Where Temple's bound loses for ¹A₁′, ³E₁′ and ¹E₁′ in He₅H⁹⁺ (centred pentagon, R = 1.25 bohr)

Two electrons move in the continuum around fixed nuclei: He(1), He(2), He(3), He(4) and He(5) go round a regular pentagon, at a distance R from H at its centre, where R = 1.25. In atomic units Ĥ = h₁ + h₂ + 1/r₁₂, with h = −∇²/2 − 1/r_H − 2/r_He(1) − 2/r_He(2) − 2/r_He(3) − 2/r_He(4) − 2/r_He(5). Energies omit the nuclear repulsion, 5·2/1.25 + 5·4/1.4695 + 5·4/2.3776 ≈ 30.022. The point group is D5h, with H at (0, 0, 0) and He(1) at (1.25, 0, 0) and the others placed by symmetry. In each of the sectors ¹A₁′ (totally symmetric), ³E₁′ (transforming like x) and ¹E₁′, the levels are E₀ ≤ E₁ ≤ …, with each multiplet counted once. How is a trial function's residual spread over kinetic energy, and what does weighting it gain?

Bounds are rounded outwards (lower ones and ρ down, upper ones up), and gaps and percentages come from the printed numbers. Gaps, w and w·m are rounded up, and shares of ‖r‖² down.

Certified lower bounds on the levels of h include −8.424 (1a₁′), −7.366 (1e₁′), −6.250 (1e₂′) and −5.759 (2a₁′). Their sums bound the levels of Ĥ, as the repulsion is positive. Bazley's projection, 1/r₁₂ ≥ (Q r₁₂ Q)⁻¹ with Q spanned by the pairs of 21 orbitals, restores part of it:

sector | some low configurations without repulsion | Bazley's E₀ ≥ | Bazley's E₁ ≥
¹A₁′ | (1a₁′)² −16.848, (1e₁′)² −14.732, 1a₁′ 2a₁′ −14.183 | −16.005 | −13.947
³E₁′ | 1a₁′ 1e₁′ −15.790, 1e₁′ 1e₂′ −13.616, 1e₁′ 2a₁′ −13.125 | −15.196 | −13.009
¹E₁′ | 1a₁′ 1e₁′ −15.790, 1e₁′ 1e₂′ −13.616, 1e₁′ 2a₁′ −13.125 | −14.892 | −12.930

For a normalized ψ of K symmetrized correlated Gaussians, λ = ⟨Ĥ⟩ is an upper bound and r = (Ĥ − λ)ψ is the residual. If λ < ρ ≤ E₁, then (Ĥ − E₀)(Ĥ − ρ) ≥ 0, which gives Temple's E₀ ≥ λ − ‖r‖²/(ρ − λ). Even with half its kinetic energy, h is certified to stay above −11.5. So with T the electrons' kinetic energy and any s > 0, Ĥ + c ≥ (T + s)/2 for c = 23 + s/2. Dividing the product by Ĥ + c discounts the residual's short wavelengths, and gives the weighted bound E₀ ≥ λ − μ(ρ + c)/(ρ − λ) for a certified μ ≥ 2⟨r|(T + s)⁻¹|r⟩. Both norms are rounded up far enough to cover the rounding of λ.

Both norms come from m(t) = ⟨r|exp(−tT)|r⟩, in which kinetic energies above about 1/t are damped: ‖r‖² = m(0), and μ must be at least 2∫exp(−st)m(t)dt over t > 0. That integrand is convex, so trapezoids overestimate it, and any μ ≥ Σ w·m will do. The weight w is exp(−st) times the lengths of the intervals beside t, with 2/s for the unbounded one. Each sector's first table has m for several bases, and that sum for the largest, all rounded up. Its second compares some smaller bases' gaps with their error, estimated by the height δ of their λ above the best one.

¹A₁′ has ρ = −13.947, s = 5 and c = 25.5:

t | m, K = 4 | m, K = 16 | m, K = 64 | w | w·m
0 | 5.72 | 2.11 | 0.345 | 2.00×10⁻⁵ | 6.90×10⁻⁶
2×10⁻⁵ | not computed | not computed | 0.0604 | 0.000100 | 6.04×10⁻⁶
0.0001 | not computed | not computed | 0.0222 | 0.000480 | 1.07×10⁻⁵
0.0005 | not computed | 0.467 | 0.00721 | 0.00190 | 1.37×10⁻⁵
0.002 | 2.55 | 0.158 | 0.00251 | 0.00941 | 2.37×10⁻⁵
0.01 | 0.918 | 0.0560 | 0.000759 | 0.0457 | 3.47×10⁻⁵
0.05 | 0.192 | 0.0140 | 0.000159 | 0.148 | 2.36×10⁻⁵
0.2 | 0.0331 | 0.00197 | 1.66×10⁻⁵ | 0.203 | 3.37×10⁻⁶

The sum is at most 0.000123. With μ = 0.000123 and λ = −15.969504 the gap is 0.000123·11.553/2.022504 ≤ 0.000703, against Temple's 0.345/2.022504 ≤ 0.171. So E₀ ∈ [−15.970207, −15.969504].

K | λ | δ | ‖r‖² | μ | Temple gap/δ | weighted gap/δ
1 | −15.654 | 0.316 | 7.44 | 0.461 | 14 | 9.9
2 | −15.841 | 0.129 | 6.44 | 0.205 | 26 | 9.7
4 | −15.913 | 0.0565 | 5.72 | 0.114 | 51 | 12
8 | −15.953 | 0.0165 | 2.78 | 0.0301 | 84 | 11
16 | −15.9657 | 0.00380 | 2.11 | 0.00849 | 275 | 13

³E₁′ has ρ = −13.009, s = 5 and c = 25.5:

t | m, K = 4 | m, K = 16 | m, K = 64 | w | w·m
0 | 5.97 | 2.14 | 0.514 | 2.00×10⁻⁵ | 1.03×10⁻⁵
2×10⁻⁵ | not computed | not computed | 0.108 | 0.000100 | 1.08×10⁻⁵
0.0001 | not computed | not computed | 0.0420 | 0.000480 | 2.02×10⁻⁵
0.0005 | not computed | 0.414 | 0.0145 | 0.00190 | 2.76×10⁻⁵
0.002 | 2.09 | 0.204 | 0.00531 | 0.00941 | 5.00×10⁻⁵
0.01 | 0.727 | 0.0698 | 0.00156 | 0.0457 | 7.13×10⁻⁵
0.05 | 0.225 | 0.0170 | 0.000310 | 0.148 | 4.59×10⁻⁵
0.2 | 0.0344 | 0.00247 | 2.92×10⁻⁵ | 0.203 | 5.93×10⁻⁶

The sum is at most 0.000243. With μ = 0.000243 and λ = −15.18467 the gap is 0.000243·12.491/2.17567 ≤ 0.00140, against Temple's 0.514/2.17567 ≤ 0.237. So E₀ ∈ [−15.18607, −15.18467].

K | λ | δ | ‖r‖² | μ | Temple gap/δ | weighted gap/δ
1 | −14.843 | 0.342 | 9.45 | 0.502 | 15 | 10
2 | −15.051 | 0.134 | 7.78 | 0.205 | 28 | 9.4
4 | −15.115 | 0.0697 | 5.97 | 0.106 | 41 | 9.0
8 | −15.167 | 0.0177 | 4.00 | 0.0346 | 105 | 11
16 | −15.1801 | 0.00457 | 2.14 | 0.0100 | 216 | 13

¹E₁′ has ρ = −12.93, s = 5 and c = 25.5:

t | m, K = 4 | m, K = 16 | m, K = 64 | w | w·m
0 | 6.14 | 3.10 | 0.611 | 0.000100 | 6.11×10⁻⁵
0.0001 | not computed | not computed | 0.0865 | 0.000500 | 4.33×10⁻⁵
0.0005 | not computed | 0.975 | 0.0304 | 0.00190 | 5.78×10⁻⁵
0.002 | 2.38 | 0.431 | 0.0116 | 0.00941 | 0.000110
0.01 | 1.06 | 0.138 | 0.00357 | 0.0457 | 0.000164
0.05 | 0.358 | 0.0264 | 0.000667 | 0.148 | 9.88×10⁻⁵
0.2 | 0.0605 | 0.00301 | 6.36×10⁻⁵ | 0.203 | 1.30×10⁻⁵

The sum is at most 0.000548. With μ = 0.000548 and λ = −14.83430 the gap is 0.000548·12.57/1.90430 ≤ 0.00362, against Temple's 0.611/1.90430 ≤ 0.321. So E₀ ∈ [−14.83792, −14.83430].

K | λ | δ | ‖r‖² | μ | Temple gap/δ | weighted gap/δ
1 | −14.373 | 0.461 | 8.94 | 0.580 | 13 | 11
2 | −14.605 | 0.229 | 8.11 | 0.305 | 21 | 10
4 | −14.740 | 0.0943 | 6.14 | 0.150 | 36 | 11
8 | −14.797 | 0.0373 | 4.73 | 0.0718 | 68 | 13

At most 2.72 m(t) of ‖r‖² can lie at kinetic energies T < 1/t, so the rest lies higher. That share is shown for the largest basis, using a lower bound on its ‖r‖². The table also gives the factors by which the error and the two norms fall as K grows, and the enclosure's width relative to the ionization energy (the ion's ground energy, from a separate trial function, less this level's upper bound: −8.423 + 15.969 = 7.546 for ¹A₁′, −8.423 + 15.184 = 6.761 for ³E₁′, −8.423 + 14.834 = 6.411 for ¹E₁′).

sector | share of ‖r‖² | K | δ falls by | μ by | ‖r‖² by | width | seconds for the largest basis
¹A₁′ | 1 − 2.72·0.0222/0.344 ≥ 82% at T > 10000 | 4 → 16 | 15 | 13 | 2.7 | 0.0093% | 44
³E₁′ | 1 − 2.72·0.0420/0.513 ≥ 77% at T > 10000 | 4 → 16 | 15 | 11 | 2.8 | 0.021% | 43
¹E₁′ | 1 − 2.72·0.0304/0.610 ≥ 86% at T > 2000 | 2 → 8 | 6.1 | 4.2 | 1.7 | 0.056% | 38